Weighted clusters for a Kitaev–Heisenberg-type model on the simplex-decorated hyperoctagon lattice, K = (−1, −1), J = −0.1

Spins 1/2 with Pauli matrices σ = (X, Y, Z) sit on the infinite hyperoctagon lattice with every site replaced by a fully connected group of sites, one for each of its bonds. Its 3D cell has twelve sites (A1 to A12), and A12(0,0,−1) is A12 shifted by (0,0,−1) cells. Each cell's 18 bonds form two symmetry classes:
class 1, K₁ = −1: x-bonds A1–A9, A2–A5, A6–A7, A8–A10; y-bonds A1–A11, A2–A3, A4–A7, A10–A12; z-bonds A3–A5, A4–A6, A8–A12, A9–A11 (making triangles)
class 2, K₂ = −1: x-bonds A3–A4, A11–A12(0,0,−1); y-bonds A5–A8, A6–A9(0,−1,0); z-bonds A1–A2, A7–A10(1,0,0) (making dimers)
H = Σ K σᵞᵢσᵞⱼ + J Σ σᵢ·σⱼ counts each bond once, with J = −0.1. Here γ is the bond's own axis. Bound the ground-state energy per site, e.

Bounds are rounded outwards (lower ones down, upper ones up). Unless stated otherwise, gaps and percentages come from the printed numbers.

Let k₁, k₂ be the means of ⟨σᵞσᵞ⟩ over each class and c₁, c₂ those of ⟨σ·σ⟩ over each class. Then e = −k₁ − 0.5 k₂ − 0.1 c₁ − 0.05 c₂. A symmetry that permutes the bonds' axes permutes X, Y and Z with them, by a rotation that includes time reversal if the permutation is odd. One bond is diagonal in Bell states, with levels 1.3, 0.9, −1.1, −1.1. Term by term, e ≥ −(3/2) × 1.1 = −1.6500.

Any state bounds e from above. These repeat a unit along the given cell vectors, perhaps with commuting or disjoint gates on top, so that interval arithmetic can evaluate them on the infinite lattice.
optimized unit | repeated by | e ≤
twelve unentangled spins | (1,0,0) (0,1,0) (0,0,1) | −0.65 + 10⁻⁶
twelve spins with 18 commuting gates exp(−iθSᶻSᶻ), one a bond, in local axes | (1,0,0) (0,1,0) (0,0,1) | −0.8359
two 12-site clusters | (1,1,0) (1,0,1) (0,1,1) | −0.8342
one 12-site cluster joined by three 4-site gates | (1,0,0) (0,1,0) (0,0,1) | −0.8514

For Anderson's cluster bound, spread one cell's total couplings, −12 for k₁, −6 for k₂, −1.2 for c₁ and −0.6 for c₂, over the matching terms in a cluster, to make an operator W. Averaged over its symmetry copies, ⟨W⟩ = 12e in the ground state, so e ≥ λ/12 for its lowest eigenvalue λ. The weights can be tuned, and other terms added with weights that cancel over equivalent places, since neither changes that average. These are six of 38 clusters tried with tuned weights, each the best trade-off of bound and simplicity in its size range, except V, picked as a weaker contrast:
I, A1 with two of its three neighbours and two further sites: A1, A9, A11, A6(0,1,0), A12(0,0,−1)
II, a class-2 bond with its four neighbours and one further site: A3, A4, A2, A5, A6, A7, A1
III, a class-2 bond with its four neighbours and three further sites: A3, A4, A2, A5, A6, A7, A1, A8, A9(0,−1,0)
IV, a class-2 bond with its four neighbours and four further sites: A3, A4, A2, A5, A6, A7, A1, A8, A9(0,−1,0), A10(1,0,0)
V, a class-1 bond with its three neighbours and six further sites: A1, A9, A11, A2, A6(0,1,0), A3, A4(0,1,0), A4, A3(0,1,0), A7, A5(0,1,0)
VI, a class-1 triangle with its three neighbours and six further sites: A1, A9, A11, A2, A6(0,1,0), A12(0,0,−1), A3, A5, A4(0,1,0), A7(0,1,0), A8(0,0,−1), A10(0,0,−1)

The table has certified lower bounds on e, with the number of free weights in brackets. The gap is from a row's best bound to the best trial state's energy, relative to that energy's magnitude, 0.8514.
cluster | sites | bonds by class | equal weights | tuned weights | added pair terms | added four-site terms | gap | seconds
I | 5 | 3+2 | −0.9673 | −0.9408 (2) | −0.9351 (8) | −0.9254 (18) | 8.7% | 0.2
II | 7 | 6+2 | −0.9830 | −0.9197 (12) | −0.9119 (49) | not run | 7.1% | 0.7
III | 9 | 6+4 | −0.9407 | −0.8979 (16) | −0.8937 (91) | not run | 5.0% | 5
IV | 10 | 6+5 | −0.9142 | −0.8911 (4) | −0.8890 (17) | not run | 4.4% | 1
V | 11 | 7+4 | −1.0614 | −0.9371 (8) | −0.9287 (44) | not run | 9.1% | 20
VI | 12 | 12+3 | −0.9879 | −0.8862 (4) | −0.8816 (11) | not run | 3.5% | 7
On VI, tuned weights close 75% of the gap from −0.9879 and added pair terms 3.4%. The 10 sites of IV beat the 11 of V by 0.0397.

Number the sites of VI from 1 to 12. Each row's terms share its weight evenly.
for | terms | equal weight | mean in a ground state of that W | tuned weight
k₁ | 1–2, 1–3, 2–3 | −3 | 0.266 | −8
k₁ | 4–7, 4–8, 5–9, 5–10, 6–11, 6–12 | −6 | 0.303 | −3.6
k₁ | 7–8, 9–10, 11–12 | −3 | 0.897 | −0.4
k₂ | 1–4, 2–5, 3–6 | −6 | 0.844 | −6
c₁ | 1–2, 1–3, 2–3 | −0.3 | 0.368 | −0.9
c₁ | 4–7, 4–8, 5–9, 5–10, 6–11, 6–12 | −0.6 | 0.949 | −0.2
c₁ | 7–8, 9–10, 11–12 | −0.3 | 0.795 | −0.1
c₂ | 1–4, 2–5, 3–6 | −0.6 | 0.937 | −0.6
Equal weights let k₁ be 0.266 on 1–2 but 0.897 on the equivalent 7–8. Tuning gives these two terms the weights −2.7 and −0.13, and both means become 0.483 in a mixture of the tuned W's lowest states. With these rounded weights, interval Cholesky factorization proves W ≥ −10.6376, so e ≥ −0.8865. The table's −0.8862 comes from a separate certificate, with the weights tuned to seven decimals.

That optimum still tells apart operators that the lattice makes equivalent. Added terms equalize the sets (a), (b) and (c) in turn, each the best of up to four tried, using five of the seven further free weights.
set | added terms | mean just before its turn | weight
(a) | X₁X₅, X₂X₄, Y₁Y₆, Y₃Y₄, Z₂Z₆, Z₃Z₅ | 0.161 | −0.25
(a) | X₁X₈, X₂X₁₀, Y₁Y₇, Y₃Y₁₂, Z₂Z₉, Z₃Z₁₁ | 0.315 | 0.25
(b) | X₁X₃, X₂X₃, Y₁Y₂, Y₂Y₃, Z₁Z₂, Z₁Z₃ | 0.087 | 0.01
(b) | X₄X₇, X₅X₉, Y₄Y₈, Y₆Y₁₁, Z₅Z₁₀, Z₆Z₁₂ | 0.031 | −0.55
(b) | X₆X₁₁, X₆X₁₂, Y₅Y₁₀, Y₅Y₉, Z₄Z₇, Z₄Z₈ | 0.144 | 0.26
(b) | X₇X₈, X₉X₁₀, Y₇Y₈, Y₁₁Y₁₂, Z₉Z₁₀, Z₁₁Z₁₂ | 0.087 | 0.28
(c) | X₁X₆, X₂X₆, Y₁Y₅, Y₃Y₅, Z₂Z₄, Z₃Z₄ | 0.122 | 0.43
(c) | X₃X₁₁, X₃X₁₂, Y₂Y₉, Y₂Y₁₀, Z₁Z₇, Z₁Z₈ | 0.091 | −0.43
The eight earlier weights are now −7.69, −3.7, −0.61, −6, −0.91, −0.45, 0.16, −0.6. With this rounding, W ≥ −10.5837, so e ≥ −0.8820, a gain of 0.0045. With unrounded weights, the three steps bring 52%, 34% and 14% of the gain. The table's −0.8816 comes from a separate certificate, with all eleven free weights tuned to seven decimals.

The best lower bound is the table's entry for VI with added pair terms, whose certificate isn't printed. So −0.8816 ≤ e ≤ −0.8514, which is 0.2014 to 0.2316 below the unentangled state's −0.65. Diagonalizing 12 sites with periods (1,0,0) (0,1,0) (0,0,1) gives an uncertified −0.8745.
uncertified mean | optimum of cluster VI | best trial state | difference × coefficient in e
k₁ | 0.4887 | 0.4781 | 0.0106
k₂ | 0.5854 | 0.5220 | 0.0317
c₁ | 0.6212 | 0.7272 | −0.0106
c₂ | 0.7599 | 0.7925 | −0.0016
The last column adds up to 0.0301, which differs from cluster VI's gap of 0.0302 owing to rounding.

Retuning cluster IV, without added terms, at other values of J gives these bounds, beside its uncertified means:
J | e ≥ | k₁ | k₂ | c₁ | c₂
−0.7 | −1.6637 | 0.43 | 0.49 | 0.94 | 0.94
−0.5 | −1.3863 | 0.45 | 0.52 | 0.91 | 0.91
−0.3 | −1.1223 | 0.46 | 0.56 | 0.84 | 0.85
0.1 | −0.7337 | 0.48 | 0.60 | 0.28 | 0.47
0.3 | −0.6937 | 0.43 | 0.49 | −0.08 | 0.03
0.7 | −0.9070 | 0.24 | −0.53 | −0.44 | −1.79
Used as a trial state at another J, the original ground state has energy e + (c₁ + 0.5 c₂)(J + 0.1), which can't be below that row's bound. Since e ≤ −0.8514, J = 0.1 gives c₁ + 0.5 c₂ ≥ (−0.7337 + 0.8514)/0.2 ≥ 0.588 and J = −0.5 gives c₁ + 0.5 c₂ ≤ (−1.3863 + 0.8514)/(−0.4) ≤ 1.338.